Two electrons in FH₂⁹⁺, with neighbouring nuclei 1.1 bohr apart

Nuclei of charges 9, 1 and 1 are fixed with the last two 1.1 bohr from the first, at a right angle. In atomic units and in the continuum, an electron has h = −∇²/2 − Σ Zₖ/rₖ. Bound the lowest level E of H = h₁ + h₂ + 1/r₁₂.

Final and intermediate bounds are rounded outwards (lower ones down, upper ones up). Gaps come from the printed bounds.

1. The united atom. Sharing the kinetic energy and the repulsion as 9/11, 1/11, 1/11 makes H an average of ions of charge 11. Their bare ground state has ⟨r₁₂⟩ = 35/176, so Bazley's projection gives E ≥ −121 + min(176/35, 363/8) = −4059/35 ≥ −115.98.

2. The two lowest levels e₁ and e₂ of h. With K = (κ² − ∇²)/2, each 1/rₖ is K/κ on e^(−κrₖ) and at most K/(2κ) on its K-orthogonal complement (Coulomb Sturmians). In K's inner product their normalized overlap is S = (1 + κd)e^(−κd) at distance d. So h's nth level is at least −κ²/2 if Σ Zₖ + λₙ ≤ 2κ, where λₙ is the nth largest eigenvalue of SₖₗZₗ.
At κ = 10.1, S is at most 0.0002 (d = 1.1) and 0.0001 (d = 1.1√2), and λ₁ is at most the largest row sum with the weights 1, 0.01, 0.01:
nucleus 1: 9 + 0.02·0.0002 ≤ 9.001
nuclei 2 and 3: 1 + (9·0.0002 + 0.01·0.0001)/0.01 ≤ 1.181
As 11 + 9.001 ≤ 2·10.1, e₁ ≥ −10.1²/2 ≥ −51.01.
At κ = 6.01, S, rounded up by less than 0.001, is 0.011 and 0.001, and by interlacing λ₂ is at most the largest absolute row sum after removing nucleus 1:
nuclei 2 and 3: 1 + 0.001 = 1.001
As 11 + 1.001 ≤ 2·6.01, e₂ ≥ −18.07. Without repulsion, E ≥ −2·51.01 = −102.02.

3. Projecting on the unknown orbital. With Δ = e₂ − e₁, the dipole sum rule limits each coordinate's variance in h's ground state to 1/(2Δ), so ⟨r₁₂⟩ ≤ √(3/Δ) for two electrons in it. Bazley's bound 2e₁ + min(√(Δ/3), Δ) rises with both levels, so their lower bounds may stand in.
E ≥ −2·51.01 + min(√(32.94/3), 32.94) ≥ −98.71.

4. A trial state. Put both electrons in e^(−s) at nucleus 1, with s = 8.7r. Its kinetic energy is (1/2)·8.7², its self-repulsion is (5/8)·8.7, and its potential is 8.7·v(s), with v = 1/s − (1/s + 1)e^(−2s).
Charge 9 at the centre: v = 1.
Charge 2 at distance 1.1: s = 9.57 and v ≥ 0.10449.
So E ≤ 8.7² − 17.4·(9 + 2·0.10449) + (5/8)·8.7 ≤ −79.10.

Result: −98.71 ≤ E ≤ −79.10. Relative to the trial state's total binding, 79.10, the gaps are 46.6% (united atom), 29.0% (no repulsion) and 24.8% (sum rule). A Gaussian basis gives e₁ ≈ −42.32 and e₂ ≈ −12.37 (uncertified), with which step 3 would give −81.48. Every triplet lies above −51.01 − 18.07 = −69.08, so at least 10.02 above E.

Second case. Nuclei of charges 9, 1 and 1 are fixed with the last two 1.4 bohr from the first, at a right angle.

1. The united atom. As in the last case.

2. The two lowest levels e₁ and e₂ of h.
At κ = 10.1, S is at most 0.0001 (d = 1.4) and 0.0001 (d = 1.4√2), and λ₁ is at most the largest row sum with the weights 1, 0.01, 0.01:
nucleus 1: 9 + 0.02·0.0001 ≤ 9.001
nuclei 2 and 3: 1 + (9·0.0001 + 0.01·0.0001)/0.01 ≤ 1.091
As 11 + 9.001 ≤ 2·10.1, e₁ ≥ −10.1²/2 ≥ −51.01.
At κ = 6.01, S, rounded up by less than 0.001, is 0.003 and 0.001, and by interlacing λ₂ is at most the largest absolute row sum after removing nucleus 1:
nuclei 2 and 3: 1 + 0.001 = 1.001
As 11 + 1.001 ≤ 2·6.01, e₂ ≥ −18.07. Without repulsion, E ≥ −2·51.01 = −102.02.

3. Projecting on the unknown orbital. As in the last case.

4. A trial state. Put both electrons in e^(−s) at nucleus 1, with s = 8.7r. Its kinetic energy is (1/2)·8.7², its self-repulsion is (5/8)·8.7, and its potential is 8.7·v(s), with v = 1/s − (1/s + 1)e^(−2s).
Charge 9 at the centre: v = 1.
Charge 2 at distance 1.4: s = 12.18 and v ≥ 0.082101.
So E ≤ 8.7² − 17.4·(9 + 2·0.082101) + (5/8)·8.7 ≤ −78.32.

Result: −98.71 ≤ E ≤ −78.32. Relative to the trial state's total binding, 78.32, the gaps are 48.1% (united atom), 30.3% (no repulsion) and 26.0% (sum rule). A Gaussian basis gives e₁ ≈ −41.93 and e₂ ≈ −11.81 (uncertified), with which step 3 would give −80.69. Every triplet lies above −51.01 − 18.07 = −69.08, so at least 9.24 above E.

Third case. Nuclei of charges 9, 1 and 1 are fixed with the last two 2 bohr from the first, at a right angle.

1. The united atom. As in the last case.

2. The two lowest levels e₁ and e₂ of h.
At κ = 10.1, S is at most 0.0001 (d = 2) and 0.0001 (d = 2√2), and λ₁ is at most the largest row sum with the weights 1, 0.01, 0.01:
nucleus 1: 9 + 0.02·0.0001 ≤ 9.001
nuclei 2 and 3: 1 + (9·0.0001 + 0.01·0.0001)/0.01 ≤ 1.091
As 11 + 9.001 ≤ 2·10.1, e₁ ≥ −10.1²/2 ≥ −51.01.
At κ = 6.01, S, rounded up by less than 0.001, is 0.001 and 0.001, and by interlacing λ₂ is at most the largest absolute row sum after removing nucleus 1:
nuclei 2 and 3: 1 + 0.001 = 1.001
As 11 + 1.001 ≤ 2·6.01, e₂ ≥ −18.07. Without repulsion, E ≥ −2·51.01 = −102.02.

3. Projecting on the unknown orbital. As in the last case.

4. A trial state. Put both electrons in e^(−s) at nucleus 1, with s = 8.7r. Its kinetic energy is (1/2)·8.7², its self-repulsion is (5/8)·8.7, and its potential is 8.7·v(s), with v = 1/s − (1/s + 1)e^(−2s).
Charge 9 at the centre: v = 1.
Charge 2 at distance 2: s = 17.4 and v ≥ 0.057471.
So E ≤ 8.7² − 17.4·(9 + 2·0.057471) + (5/8)·8.7 ≤ −77.47.

Result: −98.71 ≤ E ≤ −77.47. Relative to the trial state's total binding, 77.47, the gaps are 49.7% (united atom), 31.7% (no repulsion) and 27.4% (sum rule). A Gaussian basis gives e₁ ≈ −41.50 and e₂ ≈ −11.25 (uncertified), with which step 3 would give −79.82. Every triplet lies above −51.01 − 18.07 = −69.08, so at least 8.39 above E.